A spin-8 Bose gas with collision energies 9, 8, 0, 0, 6, 7, 8, 0, 9: bounds for all particle numbers

N bosons of spin f = 8 share one spatial mode, so each has 17 states. With n_F the number of pairs of total spin F = 0, 2, 4, 6, 8, 10, 12, 14, 16,
H = 9 n₀ + 8 n₂ + 6 n₈ + 7 n₁₀ + 8 n₁₂ + 9 n₁₆.
Bound the ground-state energy E_N for every N, and the energy per pair e = lim 2E_N/N².

Bounds are rounded outwards (lower ones down, upper ones up), and the certificate's constant and x_F terms down. Gaps and percentages come from the printed numbers, and pair fractions are rounded to sum to 1.

The energy per pair is linear in the fractions x_F of pairs with each F, and any condensate bounds it from above. In one Zeeman state the x_F are squared Clebsch–Gordan coefficients, and the energies are about 9 for |8⟩, 4.645 for |7⟩, 6.393 for |6⟩, 6.504 for |5⟩, 6.355 for |4⟩, 5.198 for |3⟩, 4.790 for |2⟩, 5.492 for |1⟩ and 5.667 for |0⟩. The lowest has x = (0, 0, 0, 0, 0, 0, 0, 15/31, 16/31). Among all superpositions of two Zeeman states, the following have the two lowest interior minima. The state √p |8⟩ + √(1 − p) |−7⟩ has at most 9 p² + (144/31) (1 − p)² + 4.0038 p(1 − p), which is at most 3.921 at p = 0.274. The state √p |5⟩ + √(1 − p) |−2⟩ has at most 6.5042 p² + 4.7896 (1 − p)² + 4.8583 p(1 − p), which is at most 3.924 at p = 0.367. Varying all 17 amplitudes gives e ≤ 3.808, with x ≈ (0.00001, 0.02213, 0.18311, 0.11511, 0.04107, 0.11929, 0.06707, 0.22860, 0.22361).

For k = 1, …, 16, the rank-k multipole's square, N + 2 Σ R_k(F) n_F with the 6j symbol R_k(F) = 17{8 8 F; 8 8 k}, isn't negative. So G_k = Σ R_k(F) x_F ≥ −1/(N − 1), which tends to 0. Minimizing over the x_F under such conditions bounds e from below. Start from e ≥ 0 at x₄ = 1, and each time impose the violated one that gains most. Only the closest runners-up are named, and bounds come from the unrounded minima.
1. G₄ = (8892 x₀ + 5421 x₂ − 217 x₄ − 3759 x₆ − 2466 x₈ + 1885 x₁₀ + 3081 x₁₂ − 2535 x₁₄ + 2704 x₁₆)/8892 is −0.0244 there. Imposing G₄ ≥ 0 gives e ≥ 0.214, at x₀ ≈ 0.024 and x₄ ≈ 0.976. In its place, G₁ (which was −0.86) would give no gain, G₃ (which was −0.29) would give no gain and G₆ (which was −0.42) would give no gain.
2. G₃ = (−1596 x₀ − 1211 x₂ − 469 x₄ + 301 x₆ + 714 x₈ + 505 x₁₀ − 231 x₁₂ − 735 x₁₄ + 784 x₁₆)/1596 is −0.311 there. Imposing G₃ ≥ 0 gives e ≥ 2.460, at x₄ ≈ 0.563, x₆ ≈ 0.164 and x₁₆ ≈ 0.273. In its place, G₁ (which was −0.86) would give 1.756, G₁₁ (which was −0.39) would give 1.675 and G₁₃ (which was −0.12) would give 1.146.
3. G₁ = (−72 x₀ − 69 x₂ − 62 x₄ − 51 x₆ − 36 x₈ − 17 x₁₀ + 6 x₁₂ + 33 x₁₄ + 64 x₁₆)/72 is −0.358 there. Imposing G₁ ≥ 0 gives e ≥ 3.121, at x₄ ≈ 0.366, x₆ ≈ 0.107, x₁₄ ≈ 0.180 and x₁₆ ≈ 0.347. In its place, G₆ (which was −0.23) would give 3.067.
4. G₁₁ = (−78660 x₀ + 38985 x₂ − 29325 x₄ + 25845 x₆ − 25074 x₈ + 19861 x₁₀ + 17561 x₁₂ + 1721 x₁₄ + 16 x₁₆)/78660 is −0.0973 there. Imposing G₁₁ ≥ 0 gives e ≥ 3.453, at x₄ ≈ 0.2324, x₆ ≈ 0.0745, x₁₀ ≈ 0.2235, x₁₄ ≈ 0.2597 and x₁₆ ≈ 0.2099. In its place, G₁₃ (which was −0.056) would give 3.411.
5. G₆ = (136344 x₀ + 33787 x₂ − 57638 x₄ − 14231 x₆ + 48156 x₈ − 12701 x₁₀ − 29146 x₁₂ + 47489 x₁₄ + 10816 x₁₆)/136344 is −0.0197 there. Imposing G₆ ≥ 0 gives e ≥ 3.490, at x₀ ≈ 0.0118, x₄ ≈ 0.2098, x₆ ≈ 0.1026, x₁₀ ≈ 0.2007, x₁₄ ≈ 0.2551 and x₁₆ ≈ 0.2200. In its place, G₁₄ (which was −0.025) would give 3.487.
6. G₁₃ ≈ −x₀ + 0.3969 x₂ − 0.095 x₄ − 0.202 x₆ + 0.354 x₈ + 0.202 x₁₀ + 0.0282 x₁₂ + 0.001 x₁₄ + 5×10⁻⁶ x₁₆ is −0.0117 there. Imposing G₁₃ ≥ 0 gives e ≥ 3.512, at x₀ ≈ 0.0086, x₄ ≈ 0.2031, x₆ ≈ 0.0918, x₁₀ ≈ 0.2284, x₁₄ ≈ 0.2640 and x₁₆ ≈ 0.2041. In its place, G₉ (which was −0.046) would give 3.491.
7. G₉ = (−17480 x₀ + 5175 x₂ + 690 x₄ − 3915 x₆ + 5084 x₈ − 5309 x₁₀ + 5110 x₁₂ + 2761 x₁₄ + 64 x₁₆)/17480 is −0.048 there. Imposing G₉ ≥ 0 gives e ≥ 3.570, at x₂ ≈ 0.032, x₄ ≈ 0.221, x₆ ≈ 0.114, x₈ ≈ 0.019, x₁₀ ≈ 0.119, x₁₄ ≈ 0.232 and x₁₆ ≈ 0.263. In its place, G₁₄ (which was −0.0021) would give 3.520.
8. G₁₄ ≈ x₀ − 0.18202 x₂ − 0.28509 x₄ + 0.3483 x₆ + 0.28856 x₈ + 0.0667 x₁₀ + 0.00551 x₁₂ + 0.00014 x₁₄ + 5×10⁻⁷ x₁₆ is −0.016 there. Imposing G₁₄ ≥ 0 gives e ≥ 3.656, at x₂ ≈ 0.052, x₄ ≈ 0.185, x₆ ≈ 0.146, x₈ ≈ 0.015, x₁₀ ≈ 0.103, x₁₄ ≈ 0.229 and x₁₆ ≈ 0.270.
All 16 now hold. As Σ x_F = 1,
9 x₀ + 8 x₂ + 6 x₈ + 7 x₁₀ + 8 x₁₂ + 9 x₁₆ ≥ 3.6565 + 9.969 G₄ + 3.47 G₃ + 0.6708 G₁ + 4.137 G₁₃ + 2.982 G₉ + 5.404 G₁₄ + 1.2303 x₀ + 0.3172 x₁₂,
so for every N, 3.6565 N(N − 1) − 26.6328 N ≤ 2E_N ≤ 3.808 N(N − 1). This certificate is rounded.

Unrounded, the best condensate has, for k ≤ 8, G₁ ≈ 0, G₂ ≈ 0.19, G₃ ≈ 0.0021, G₄ ≈ 0.00034, G₅ ≈ 0.11, G₆ ≈ 0.0025, G₇ ≈ 0.16, G₈ ≈ 0.053. With its energy rounded up to 3.808, the excess of 0.1515 over 3.6565 comes from the certificate's terms (multiplier times value in the unrounded state), led by 2.982·0.0202 for G₉ (40%), 4.137·0.00889 for G₁₃ (24%), 5.404·0.00408 for G₁₄ (15%), 0.3172·0.0671 for x₁₂ (14%) and 3.47·0.00208 for G₃ (5%).

Any q of the bosons have at least the q-particle ground energy, so that energy per pair also bounds e. It can be taken for the plain H, or after subtracting the best multiples of the G_k.
q | levels | e ≥, plain | e ≥, with G_k | gap | time
2 | 9 | 0.000 | 3.656 | 11% | 3 ms
3 | 41 | 0.441 | 3.656 | 11% | 0.4 s
4 | 177 | 1.795 | 3.656 | 11% | 2 s
Gaps are shares of 265/51 − 3.808, the gain over the mean pair energy. So 3.656 ≤ e ≤ 3.808. With the energy capped at that upper bound, the linear program proves that the optimal condensate has x₀ ≤ 0.015 and a spin per boson, √(72 G₁), of at most 3.96.

At finite N, the bounds on E_N are:
N | ≥ (same certificate) | ≥ (linear program at this N) | ≤ (diagonalization) | ≤ (condensate)
4 | −31.4 | 0.0 | 10.8 | 22.9
5 | −30.1 | 0.0 | 22.4 | 38.1
6 | −25.1 | 8.1 | 35.7 | 57.2
8 | −4.2 | 35.8 | 78.8 | 106.7